Weighted clusters for the spin-1/2 ring-exchange model on the bilayer honeycomb lattice, J = (1, 0.5), K = 0.5

Spins 1/2 sit on the infinite bilayer honeycomb lattice. Its 2D cell has four sites (A1 to A4), and A2(−1,0) is A2 shifted by (−1,0) cells. Each cell's eight bonds form two symmetry classes:
class 1, J₁ = 1: A1–A2, A1–A2(−1,0), A1–A2(0,−1), A3–A4, A3–A4(1,0), A3–A4(0,1) (in a layer, making separate nets)
class 2, J₂ = 0.5: A1–A4, A2–A3 (rungs, making dimers)
H = Σ J Sᵢ·Sⱼ + K Σ R counts each bond once, with K = 0.5 and ħ = 1. Each cell has a term R on the rings A1–A2(−1,0)–A3(−1,0)–A4, A1–A2(0,−1)–A3(0,−1)–A4 and A1–A2–A3–A4. It is the cyclic permutation of the four spins plus its inverse. Bound the ground-state energy per site, e.

Bounds are rounded outwards (lower ones down, upper ones up). Unless stated otherwise, gaps and percentages come from the printed numbers.

Let c₁, c₂ be the means of ⟨S·S⟩ over each class and r that of ⟨R⟩ over the rings. Then e = 1.5 c₁ + 0.25 c₂ + 0.375 r. One bond has S·S = −3/4, 1/4 at total spin 0, 1, with levels −0.75, 0.25 in class 1; −0.375, 0.125 in class 2. R lies between −2 and 2. Term by term, e ≥ −(3/2) × 0.75 − (1/2) × 0.375 − (3/4) × 1 = −2.0625.

Any state bounds e from above. These repeat a unit along the given cell vectors, perhaps with commuting or disjoint gates on top, so that interval arithmetic can evaluate them on the infinite lattice.
optimized unit | repeated by | e ≤
four unentangled spins | (1,0) (0,1) | −0.4375 + 10⁻⁶
one 16-site cluster | (2,0) (0,2) | −0.6390
one 12-site cluster joined by three 4-site gates | (1,1) (1,−2) | −0.6971

For Anderson's cluster bound, spread one cell's total couplings, 6 for c₁, 1 for c₂ and 1.5 for r, over the matching terms in a cluster, to make an operator W. Averaged over its symmetry copies, ⟨W⟩ = 4e in the ground state, so e ≥ λ/4 for its lowest eigenvalue λ. The weights can be tuned, and other terms added with weights that cancel over equivalent places, since neither changes that average. These are six of 34 clusters tried with tuned weights, each the best trade-off of bound and simplicity in its size range, except V, picked as a weaker contrast:
I, A1 with three of its four neighbours and two further sites: A1, A4, A2(−1,0), A2(0,−1), A3(−1,0), A3(0,−1)
II, a class-2 bond with its six neighbours: A1, A4, A2, A3, A2(−1,0), A2(0,−1), A3(−1,0), A3(0,−1)
III, a square with six of its eight neighbours: A1, A2, A3, A4, A1(1,0), A1(0,1), A4(1,0), A4(0,1), A2(−1,0), A2(0,−1)
IV, a square with its eight neighbours: A1, A2, A3, A4, A1(1,0), A1(0,1), A2(−1,0), A2(0,−1), A3(−1,0), A3(0,−1), A4(1,0), A4(0,1)
V, a class-1 hexagon with six of its twelve neighbours: A1, A2, A1(1,0), A2(1,−1), A1(1,−1), A2(0,−1), A3, A4, A3(0,−1), A4(1,0), A3(1,−1), A4(1,−1)
VI, a square with its eight neighbours and four further sites: A1, A2, A3, A4, A1(1,0), A1(0,1), A4(1,0), A4(0,1), A2(−1,0), A2(0,−1), A3(−1,0), A3(0,−1), A1(1,−1), A1(−1,1), A4(1,−1), A4(−1,1)

The table has certified lower bounds on e, with the number of free weights in brackets. The gap is from a row's best bound to the best trial state's energy, relative to 0.7909, that state's depth below the infinite-temperature energy 0.09375.
cluster | sites | bonds by class | equal weights | tuned weights | added pair terms | added four-site terms | gap | seconds
I | 6 | 4+3 | −1.1459 | −1.1459 (1) | none free | none free | 57% | <0.1
II | 8 | 6+4 | −0.9966 | −0.9422 (1) | none free | none free | 31% | 0.2
III | 10 | 8+4 | −0.9858 | −0.9356 (7) | −0.8802 (19) | −0.8294 (177) | 17% | 4
IV | 12 | 10+6 | −0.9503 | −0.8610 (3) | −0.8454 (6) | −0.8207 (44) | 16% | 2
V | 12 | 12+6 | −0.9628 | none free | none free | none free | 34% | 0.1
VI | 16 | 14+8 | −0.9298 | −0.8441 (10) | −0.8253 (27) | not run | 16% | 18
On IV, tuned weights close 35% of the gap from −0.9503, added pair terms 6.2% and added four-site terms 9.8%. The 10 sites of III beat the 12 of V by 0.1334.

Number the sites of VI from 1 to 16. Each row's terms share its weight evenly.
for | terms | equal weight | mean in a ground state of that W | tuned weight
c₁ | 1–2, 3–4 | 6/7 | −0.136 | 2.11
c₁ | 1–9, 1–10, 4–11, 4–12 | 12/7 | −0.248 | 2.15
c₁ | 2–5, 2–6, 3–7, 3–8 | 12/7 | −0.309 | 1.22
c₁ | 9–14, 10–13, 11–16, 12–15 | 12/7 | −0.273 | 0.52
c₂ | 1–4 | 0.125 | −0.036 | 0.37
c₂ | 2–3 | 0.125 | −0.103 | 0.32
c₂ | 5–7, 6–8 | 0.25 | −0.078 | 0.13
c₂ | 9–11, 10–12 | 0.25 | −0.159 | 0.1
c₂ | 13–15, 14–16 | 0.25 | −0.193 | 0.08
r | 1–2–3–4 | 3/14 | −0.548 | 0.5
r | 1–9–11–4, 1–10–12–4 | 3/7 | −1.184 | 0.56
r | 5–2–3–7, 6–2–3–8 | 3/7 | −1.571 | 0.32
r | 13–10–12–15, 14–9–11–16 | 3/7 | −1.766 | 0.12
Equal weights let r be −1.766 on 13–10–12–15 but −0.548 on the equivalent 1–2–3–4. Tuning gives these two terms the weights 0.060 and 0.50, and both means become −1.228 in a mixture of the tuned W's lowest states. For total Sᶻ = 0, 1, 2, 3, 4, W's lowest levels are −3.3763, −3.3763, −3.3749, −3.3087, −3.0951, and no other sector goes below the least of them. With these rounded weights, interval Cholesky factorization proves W ≥ −3.3764, so e ≥ −0.8441.

That optimum still tells apart operators that the lattice makes equivalent. Added terms equalize the sets (a), (b) and (c) in turn, each the best of up to four tried, using nine of the 17 further free weights.
set | added terms | mean just before its turn | weight
(a) | S·S on 1–7, 1–8, 4–5, 4–6 | −0.042 | 0.12
(a) | S·S on 1–15, 1–16, 4–13, 4–14 | −0.058 | 0.53
(a) | S·S on 2–11, 2–12, 3–9, 3–10 | −0.067 | 0.006
(a) | S·S on 5–8, 6–7 | −0.301 | −0.443
(a) | S·S on 5–15, 6–16, 7–13, 8–14 | −0.110 | 0.053
(a) | S·S on 9–12, 10–11 | −0.175 | −0.266
(b) | S·S on 1–3, 2–4 | 0.016 | 0.01
(b) | S·S on 1–11, 1–12, 4–9, 4–10 | 0.010 | 0.076
(b) | S·S on 2–7, 2–8, 3–5, 3–6 | 0.005 | −0.239
(b) | S·S on 9–16, 10–15, 11–14, 12–13 | 0.052 | 0.153
(c) | S·S on 2–13, 2–14, 3–15, 3–16 | −0.004 | −0.113
(c) | S·S on 5–10, 6–9, 7–12, 8–11 | 0.026 | 0.113
The 13 earlier weights are now 1.565, 2.266, 1.793, 0.376, 0.384, 0.259, 0.094, 0.19, 0.073, 0.464, 0.566, 0.407, 0.063. With this rounding, W ≥ −3.3045, so e ≥ −0.8262, a gain of 0.0179. With unrounded weights, the three steps bring 91.9%, 5.6% and 2.5% of the gain. The table's −0.8253 comes from a separate certificate, with all 27 free weights tuned to seven decimals.

The best lower bound is the table's entry for IV with added four-site terms, whose certificate isn't printed. So −0.8207 ≤ e ≤ −0.6971, which is 0.2596 to 0.3832 below the unentangled state's −0.4375. Diagonalizing 20 sites with periods (2,−3) (1,1) gives an uncertified −0.7684.
uncertified mean | optimum of cluster IV | best trial state | difference × coefficient in e
c₁ | −0.2250 | −0.2611 | −0.0542
c₂ | −0.1350 | −0.1760 | −0.0103
r | −1.1986 | −0.6973 | 0.1880
The last column adds up to 0.1235, which differs from cluster IV's gap of 0.1236 owing to rounding.

Retuning cluster IV, without added terms, at other values of K gives these bounds, beside its uncertified means:
K | e ≥ | c₁ | c₂ | r
−0.1 | −0.6780 | −0.38 | −0.26 | 0.48
0.1 | −0.6451 | −0.40 | −0.19 | −0.06
0.3 | −0.7104 | −0.33 | −0.16 | −0.79
0.7 | −1.0765 | −0.17 | −0.16 | −1.49
0.9 | −1.3036 | −0.15 | −0.17 | −1.53
1.3 | −1.7692 | −0.13 | −0.18 | −1.57
Used as a trial state at another K, the original ground state has energy e + (0.75 r)(K − 0.5), which can't be below that row's bound. Since e ≤ −0.6971, K = 1.3 gives r ≥ (−1.7692 + 0.6971)/0.6 ≥ −1.787 and K = 0.1 gives r ≤ (−0.6451 + 0.6971)/(−0.3) ≤ −0.173.